Two qubits with Heisenberg exchange, and two modes with anisotropic and quadrature coupling

With Pauli matrices X, Y, Z and untruncated oscillators a and b, in units of a's quantum,
H = X₁X₂ + Y₁Y₂ + Z₁Z₂ + a†a + b†b + [(0.4(X₁ − X₂) − 0.2i(Y₁ − Y₂))a† + h.c.] + [0.6i(Y₁ + Y₂)b† + h.c.].
Bound the ground energy E from below, by sums of squares and by constraints on the ground state's moments.

Bounds are rounded outwards (lower ones down, upper ones up). Gaps and percentages come from the printed numbers, unless stated otherwise.

H is real and commutes with Z₁Z₂(−1)^(a†a + b†b) and the relabelling (2 → 1, 1 → 2, a → −a). A Ritz state with up to 8 quanta gives E ≤ −3.17414337, which is S ≈ 0.174 below the uncoupled level at −3.000. Dropping the squares A†A with A = 0.4(X₁ − X₂) − 0.2i(Y₁ − Y₂) + a and A†A with A = 0.6i(Y₁ + Y₂) + b leaves −1.12 − 0.16(Z₁ + Z₂) + 1.32X₁X₂ + 0.36Y₁Y₂ + Z₁Z₂, so E ≥ −3.8000, a gap of 3.6 S.

Any other squares A†A may be dropped too, if what remains acts on the qubits alone. Letting A combine a, a†, b, b† and qubit operators of the same symmetry gives −3.2376, closing 90% of that gap. Further terms in A, the best pair first, with the runners-up in brackets:
Z₁Z₂b and Z₁Z₂b†: −3.1953, 97% closed (in their place, the pair with Y₁Y₂b would reach about −3.1985 and that with Z₁Z₂a −3.2185).
Z₁Z₂a and Z₁Z₂a†: −3.1823, 99% closed (in their place, the pair with Y₁Y₂a would reach about −3.1827 and that with (Z₁b − Z₂b) −3.1893).
(Z₁b − Z₂b) and (Z₁b† − Z₂b†): −3.1776, 99% closed (in their place, the pair with (Z₁a − Z₂a) would reach about −3.1776 and that with (i(X₁Y₂a − Y₁X₂a)) −3.1784).
(i(X₁Y₂b − Y₁X₂b)) and (i(X₁Y₂b† − Y₁X₂b†)): −3.1755, 99.8% closed (in their place, the pair with X₁X₂a would reach about −3.1772 and that with Y₁Y₂a −3.1772).

Pruned and rounded, such a certificate is H = R + Σ Qᵢⱼvᵢ†vⱼ, with Q positive semidefinite and given by its lower triangle:
v = (X₁ − X₂, i(Y₁ − Y₂), X₁Z₂ − Z₁X₂, i(Y₁Z₂ − Z₁Y₂), a, a†),
Q = [0.242; 0.021, 0.152; −0.032, −0.147, 0.145; −0.21, −0.034, 0.041, 0.191; 0.248, −0.118, 0.083, −0.149, 0.854; 0.152, 0.082, −0.083, −0.149, 0, 0.146].
v = (i(Y₁ + Y₂), X₁Z₂ + Z₁X₂, b, b†, Z₁Z₂b, Z₁Z₂b†),
Q = [0.27; 0.239, 0.27; 0.211, 0.089, 0.441; −0.089, −0.089, 0, 0.059; 0.089, 0.211, −0.058, 0, 0.441; −0.089, −0.089, 0, 0.058, 0, 0.059].
Expanding reproduces H's terms with oscillators, here up to adjoints and relabelling:
X₁a: 0.248 + 0.152 = 0.4
iY₁a: 0.118 + 0.082 = 0.2
iY₁b: −0.211 − 0.089 − 0.211 − 0.089 = −0.6
a†a: 0.854 + 0.146 = 1
b†b: 0.441 + 0.059 + 0.441 + 0.059 = 1
X₁Z₂a: 0.083 − 0.083 = 0
iY₁Z₂a: 0.149 − 0.149 = 0
X₁Z₂b: 0.089 − 0.089 + 0.089 − 0.089 = 0
Z₁Z₂b†b: −2·0.058 + 2·0.058 = 0
What remains is R = −2.804 + 0.256(Z₁ + Z₂) + 0.322X₁X₂ − 0.326Y₁Y₂ + 0.412Z₁Z₂, whose lowest eigenvalue gives E ≥ −3.22. This short version closes 93% of the first gap.

Allowing every A that is linear in the oscillators is the same as minimizing ⟨H⟩ over moments of degree 2 with all ⟨A†A⟩ ≥ 0, and gives −3.17504. An eigenstate also has ⟨[H, O]⟩ = 0, which that optimum violates. Of the most violated cases, these four gain most, with shares from unrounded bounds:
[H, X₁a] = −0.4 − 0.2Z₁ + 0.4X₁X₂ − 0.2iX₁Y₂ − X₁a + 2i(Y₁Z₂a − Z₁Y₂a) + 0.4(Z₁a² − Z₁a†a) − 1.2(Z₁ab − Z₁b†a) has the mean 0.0068. Imposed alone, it closes 1.4% of what is left.
[H, iY₁Z₂a] = −0.2Z₂ − 0.2iY₁X₂ − 0.4(Y₁Y₂ + Z₁Z₂) + 2(X₁a − X₂a) − iY₁Z₂a + 0.4i(Y₁X₂a² − Y₁X₂a†a) − 0.8(Y₁Y₂a² + Y₁Y₂a†a + Z₁Z₂a² + Z₁Z₂a†a) + 1.2i(Y₁X₂ab − Y₁X₂b†a) has the mean 0.0070. Imposed alone, it closes under 1% of what is left.
[H, iY₁b] = 0.6 + 0.6Y₁Y₂ − iY₁b + 2(X₁Z₂b − Z₁X₂b) − 0.8(Z₁ab + Z₁a†b) has the mean −7.2e-4. Imposed alone, it closes under 1% of what is left.
[H, X₁Z₂a] = −0.4Z₂ − 0.2(X₁X₂ + Z₁Z₂) + 0.4iX₁Y₂ + 2i(Y₁a − Y₂a) − X₁Z₂a + 0.4(X₁X₂a² − X₁X₂a†a + Z₁Z₂a² − Z₁Z₂a†a) + 0.8i(X₁Y₂a² + X₁Y₂a†a) + 1.2(X₁X₂ab − X₁X₂b†a − Z₁Z₂ab + Z₁Z₂b†a) has the mean −0.0024. Imposed alone, it closes under 1% of what is left.
A ground state has ⟨O†[H, O]⟩ ≥ 0 as well, since O cannot lower its energy. The cases that limit the fourth moments are
O = a²: ⟨0.8(X₁a†²a − X₂a†²a) − 0.4i(Y₁a†²a − Y₂a†²a) + 2a†²a²⟩ ≤ 0.
O = ab: ⟨0.6i(Y₁a†b†a + Y₂a†b†a) + 0.4(X₁a†b†b − X₂a†b†b) − 0.2i(Y₁a†b†b − Y₂a†b†b) + 2a†b†ab⟩ ≤ 0.
O = b²: ⟨1.2i(Y₁b†²b + Y₂b†²b) + 2b†²b²⟩ ≤ 0.

In the table O runs over the products whose commutator fits the degree, and ⟨Oᵢ†[H, Oⱼ]⟩ is a positive matrix.
constraints | moments | lower bound | gap/S | time
degree 2: squares | 38 | −3.17504 | 0.0052 | 20 ms
and [H, O] | 38 | −3.17454 | 0.0023 | 20 ms
and O†[H, O] | 38 | −3.17454 | 0.0023 | 40 ms
degree 4: squares alone | 157 | −3.17504 | 0.0052 | 80 ms
and O†[H, O] for O = a², ab, b² | 157 | −3.174155 | 6.7e-5 | 0.1 s
and [H, O] | 157 | −3.1741507 | 4.2e-5 | 0.1 s
and O†[H, O] | 157 | −3.17414338* | 5.7e-8 | 0.3 s
*Proved, but the solver was too inaccurate to tell whether these constraints give more.
Squares of degree 4 alone gain nothing, as their quartic terms cannot cancel. The solver's residuals are bounded with the ground state's ‖aᵏψ‖ ≤ 1.2ᵏ and ‖bᵏψ‖ ≤ 1.2ᵏ, which follow from taking those powers for O. Maximizing ⟨H⟩ under the last row's constraints gives E ≤ −3.1741432 with no trial state.

With ⟨H⟩ held below the Ritz bound, the sixth row encloses these moments of the equal mixture of ground states:
moment | first row's optimum (uncertified) | proved
⟨X₁X₂⟩ | −0.988 | [−0.9884, −0.9883]
⟨Y₁Y₂⟩ | −0.930 | [−0.9315, −0.9314]
⟨Z₁Z₂⟩ | −0.924 | [−0.9257, −0.9256]
⟨X₁a⟩ | −0.206 | [−0.2024, −0.2023]
⟨iY₁a⟩ | −0.056 | [−0.0566, −0.0565]
⟨iY₁b⟩ | 0.008 | [0.0075, 0.0076]
⟨a²⟩ | 0.143 | [0.1392, 0.1393]
⟨a†a⟩ | 0.059 | [0.0565, 0.0567]
⟨b†b⟩ | 0.002 | [0.0017, 0.0018]